Rydberg blockade on a 14-site patch of the maple-leaf lattice, at detuning Δ = 0.5

14 atoms sit on a triangular grid of spacing 1 (dots are empty):
   .   1   2   .
 .   3   .   4
   5   6   7   8
 9  10  11  12
  13   .  14   .
A radius of 1.9 blockades 41 pairs. No such pair may be doubly excited. In units of half the Rabi frequency, H = −Σ σˣᵢ − Δk on the allowed configurations, where k counts excited atoms and Δ = 0.5. Bound the lowest energy E₀.

Bounds, including those on Hψ/ψ, ⟨k⟩ and the cliques' levels, are rounded outwards (lower ones down, upper ones up). Widths come from the printed bounds.

Keeping the blockade only inside the cliques {1,3,6}, {2}, {4,7,8,12}, {5,9,10,13}, {11,14} enlarges the space, which can only lower the energy. Each clique is then a superatom whose drive grows as √size, with lowest level −(0.5 + √(0.25 + 4×4))/2 > −2.266, −(0.5 + √(0.25 + 4×3))/2 = −2, −(0.5 + √(0.25 + 4×2))/2 > −1.687 and −(0.5 + √(0.25 + 4×1))/2 > −1.281, so E₀ ≥ −2×2.266 − 2 − 1.687 − 1.281 = −9.5.

Off-diagonal elements are ≤ 0, so E₀ ≥ min Hψ/ψ for any ψ > 0 (Barta). The N(k) configurations with k excitations leave at most F(k) atoms free to be excited. Take ψ = 0.69ᵏ. Then Hψ/ψ (last column) is lowest for an excited set that leaves the most free:
k | N | such a set | its free atoms | F | −k/0.69 − 0.5k − 0.69F ≥
0 | 1 | {} | {1…14} | 14 | −9.66
1 | 14 | {1} | {5,7…14} | 9 | −8.16
2 | 50 | {8,14} | {1,2,3,5,6,9,13} | 7 | −8.73
3 | 54 | {2,8,14} | {5,6,9,13} | 4 | −8.61
4 | 15 | {2,6,8,13} | {14} | 1 | −8.49
5 | 1 | {2,6,8,13,14} | {} | 0 | −9.75
So this ψ gives E₀ ≥ −9.75. From above, ψ = 0.6ᵏ weights the rows by N×0.36ᵏ ≈ 1, 5.04, 6.48, 2.52, 0.252, 0.00605. The unrounded weights give ⟨k⟩ ≥ 1.738, so E₀ ≤ −(0.5 + 2/0.6)⟨k⟩ ≤ −6.66.

Now let ψ be any function of k. Barta gives E₀ ≥ −8.61 if every ratio r(k) = ψ(k+1)/ψ(k) has F(k)r(k) ≤ 8.61 − 0.5k − k/r(k−1). Rounding each down:
  r(0) = 8.61/14 → 0.615
  r(1) = (8.61 − 0.5 − 1/0.615)/9 → 0.7204
  r(2) = (8.61 − 1 − 2/0.7204)/7 → 0.6905
  r(3) = (8.61 − 1.5 − 3/0.6905)/4 → 0.6913
  r(4) = (8.61 − 2 − 4/0.6913)/1 → 0.8238
and finally 8.61 − 2.5 − 5/0.8238 ≈ 0.041 ≥ 0. This is a tridiagonal eigenproblem with squared off-diagonals (k+1)F(k) = 14, 18, 21, 16, 5. Rayleigh's upper bound replaces F(k) by its mean (k+1)N(k+1)/N(k), giving 14, 2²×50/14 ≈ 14.3, 3²×54/50 ≈ 9.72, 4²×15/54 ≈ 4.44, 5²×1/15 ≈ 1.67.

Or each excited atom brings its own factor:
atoms | neighbours | factor | true occupation ≈
1 | 1: {2,3,4,6} | 0.56 | 0.12
2 | 2: {1,3,4,7} | 0.81 | 0.28
8 | 8: {4,7,11,12} | 0.84 | 0.44
9 | 9: {5,6,10,13} | 0.61 | 0.15
13 | 13: {5,9,10,11} | 0.81 | 0.30
14 | 14: {7,10,11,12} | 0.84 | 0.48
3 | 3: {1,2,5,6,7,10} | 0.61 | 0.11
4 | 4: {1,2,6,7,8,12} | 0.61 | 0.05
5 | 5: {3,6,9,10,11,13} | 0.41 | 0.07
12 | 12: {4,6,7,8,11,14} | 0.38 | 0.03
10 | 10: {3,5,6,7,9,11,13,14} | 0.38 | 0.02
11 | 11: {5,6,7,8,10,12,13,14} | 0.61 | 0.02
6 | 6: {1,3,4,5,7,9,10,11,12} | 0.81 | 0.16
7 | 7: {2,3,4,6,8,10,11,12,14} | 0.35 | 0.01
Of the 135 configurations, none is worse than the first of these three:
  none excited, all free: −0.56 − 3×0.81 − 4×0.61 − 0.41 − 0.35 − 2×0.84 − 2×0.38 ≥ −8.630
  {1,5,8,14} excited, none free: −2 − 1/0.56 − 1/0.41 − 2/0.84 ≥ −8.606
  {2,6,8,13,14} excited, none free: −2.5 − 3/0.81 − 2/0.84 ≥ −8.585
So E₀ ≥ −8.630, against −9.75 with one factor.

Barta's and Rayleigh's bounds, each optimized separately, with parameters counted after symmetry and widths relative to the 4.6079 that driving provably gains below −2.5:
  ψ(k), from the two tridiagonal eigenvalues (5 parameters): [−8.6090, −6.7386], 41%
  a factor per excited atom (14 parameters): [−8.5979, −7.0520], 34%
  × a function of k (18 parameters): [−7.7677, −7.0700], 15%
  × a factor per free atom (32 parameters): [−7.2664, −7.1036], 3.5%
  × pair factors at distance 2 in the blockade graph (70 parameters, 0.2 s): [−7.1660, −7.1067], 1.3%
  eigenvector (all 135 configurations): [−7.1080, −7.1079]

Eigenvectors also give E₀ ≥ −6.59 at Δ = 0.25 and −7.7072 at 0.75. By concavity in Δ, the ground state's ⟨k⟩ lies between 4(7.1079 − 6.59) = 2.0716 and 4(7.7072 − 7.1079) = 2.3972.